Two qubits with YY coupling, and one mode with bond coupling

With Pauli matrices X, Y, Z and an untruncated oscillator a, in units of a's quantum,
H = 1.5(Z₁ + Z₂) − 0.25Y₁Y₂ + a†a + 0.6Y₁Y₂(a + a†).
Bound the ground energy E from below, by sums of squares and by constraints on the ground state's moments.

Bounds are rounded outwards (lower ones down, upper ones up). Gaps and percentages come from the printed numbers, unless stated otherwise.

H is real and commutes with Z₁Z₂ and the relabelling (2 → 1, 1 → 2). A Ritz state with up to 6 quanta gives E ≤ −3.06665950, which is S ≈ 0.0563 below the uncoupled level at −3.0104. Dropping the square A†A with A = 0.6Y₁Y₂ + a leaves −0.36 + 1.5(Z₁ + Z₂) − 0.25Y₁Y₂, so E ≥ −3.3704, a gap of 5.4 S.

Any other squares A†A may be dropped too, if what remains acts on the qubits alone. Letting A combine a, a† and qubit operators of the same symmetry gives −3.06752, closing 99.7% of that gap. No single further pair of terms, a symmetrized Pauli operator times a lowering and a raising operator, gains much.

Pruned and rounded, such a certificate is H = R + Σ Qᵢⱼvᵢ†vⱼ, with Q positive semidefinite and given by its lower triangle:
v = (X₁X₂, i(X₁Y₂ + Y₁X₂), Y₁Y₂, Z₁Z₂, a, a†),
Q = [0.479; −0.301, 0.367; −0.117, 0.449, 0.83; 0.063, −0.063, −0.062, 0.014; 0.115, 0.127, 0.459, 0.024, 0.953; −0.115, 0.127, 0.141, −0.024, 0, 0.047].
Expanding reproduces H's terms with oscillators, here up to adjoints and relabelling:
Y₁Y₂a: 0.459 + 0.141 = 0.6
a†a: 0.953 + 0.047 = 1
X₁X₂a: 0.115 − 0.115 = 0
iX₁Y₂a: −0.127 + 0.127 = 0
Z₁Z₂a: 0.024 − 0.024 = 0
What remains is R = −2.104 − 0.124(X₁X₂ + Y₁Y₂) − 0.968Z₁Z₂, whose lowest eigenvalue gives E ≥ −3.072. This short version closes 98% of the first gap.

Allowing every A that is linear in the oscillator is the same as minimizing ⟨H⟩ over moments of degree 2 with all ⟨A†A⟩ ≥ 0, and gives −3.066692. An eigenstate also has ⟨[H, O]⟩ = 0, which that optimum violates. Of the most violated cases, these four gain most, with shares from unrounded bounds:
[H, Y₁Y₂a²] = −1.2a − 3i(X₁Y₂a² + Y₁X₂a²) − 2Y₁Y₂a² has the mean 8.0e-4. Imposed alone, it closes under 1% of what is left.
[H, X₁X₂a²] = 1.2Z₁Z₂a − 2X₁X₂a² + 3i(X₁Y₂a² + Y₁X₂a²) has the mean −8.0e-4. Imposed alone, it closes under 1% of what is left.
[H, X₁X₂a] = 0.6Z₁Z₂ − X₁X₂a + 3i(X₁Y₂a + Y₁X₂a) has the mean −4.4e-4. Imposed alone, it closes under 1% of what is left.
[H, Y₁Y₂a] = −0.6 − 3i(X₁Y₂a + Y₁X₂a) − Y₁Y₂a has the mean 4.4e-4. Imposed alone, it closes under 1% of what is left.
A ground state has ⟨O†[H, O]⟩ ≥ 0 as well, since O cannot lower its energy. One case limits the fourth moment:
O = a²: ⟨1.2Y₁Y₂a†²a + 2a†²a²⟩ ≤ 0.

In the table O runs over the products whose commutator fits the degree, and ⟨Oᵢ†[H, Oⱼ]⟩ is a positive matrix.
constraints | moments | lower bound | gap/S | time
degree 2: squares | 21 | −3.066692 | 5.8e-4 | 20 ms
and [H, O] | 21 | −3.066670 | 1.9e-4 | 10 ms
and O†[H, O] | 21 | −3.066670 | 1.9e-4 | 40 ms
degree 4: squares alone | 50 | −3.066692 | 5.8e-4 | 40 ms
and O†[H, O] for O = a² | 50 | −3.06665960 | 1.8e-6 | 30 ms
and [H, O] | 50 | −3.06665956 | 1.1e-6 | 40 ms
and O†[H, O] | 50 | −3.06665951* | 1.8e-7 | 90 ms
*Proved, but the solver was too inaccurate to tell whether these constraints give more.
Squares of degree 4 alone gain nothing, as their quartic terms cannot cancel. The solver's residuals are bounded with the ground state's ‖aᵏψ‖ ≤ 0.6ᵏ, which follows from taking those powers for O. Maximizing ⟨H⟩ under the last row's constraints gives E ≤ −3.0666595 with no trial state.

With ⟨H⟩ held below the Ritz bound, the sixth row encloses these moments of the equal mixture of ground states:
moment | first row's optimum (uncertified) | proved
⟨Z₁⟩ | −0.979 | [−0.9791, −0.9790]
⟨Y₁Y₂⟩ | 0.102 | [0.1018, 0.1019]
⟨Y₁Y₂a⟩ | −0.099 | [−0.0990, −0.0989]
⟨a²⟩ | 0.060 | [0.0593, 0.0594]
⟨a†a⟩ | 0.015 | [0.0146, 0.0147]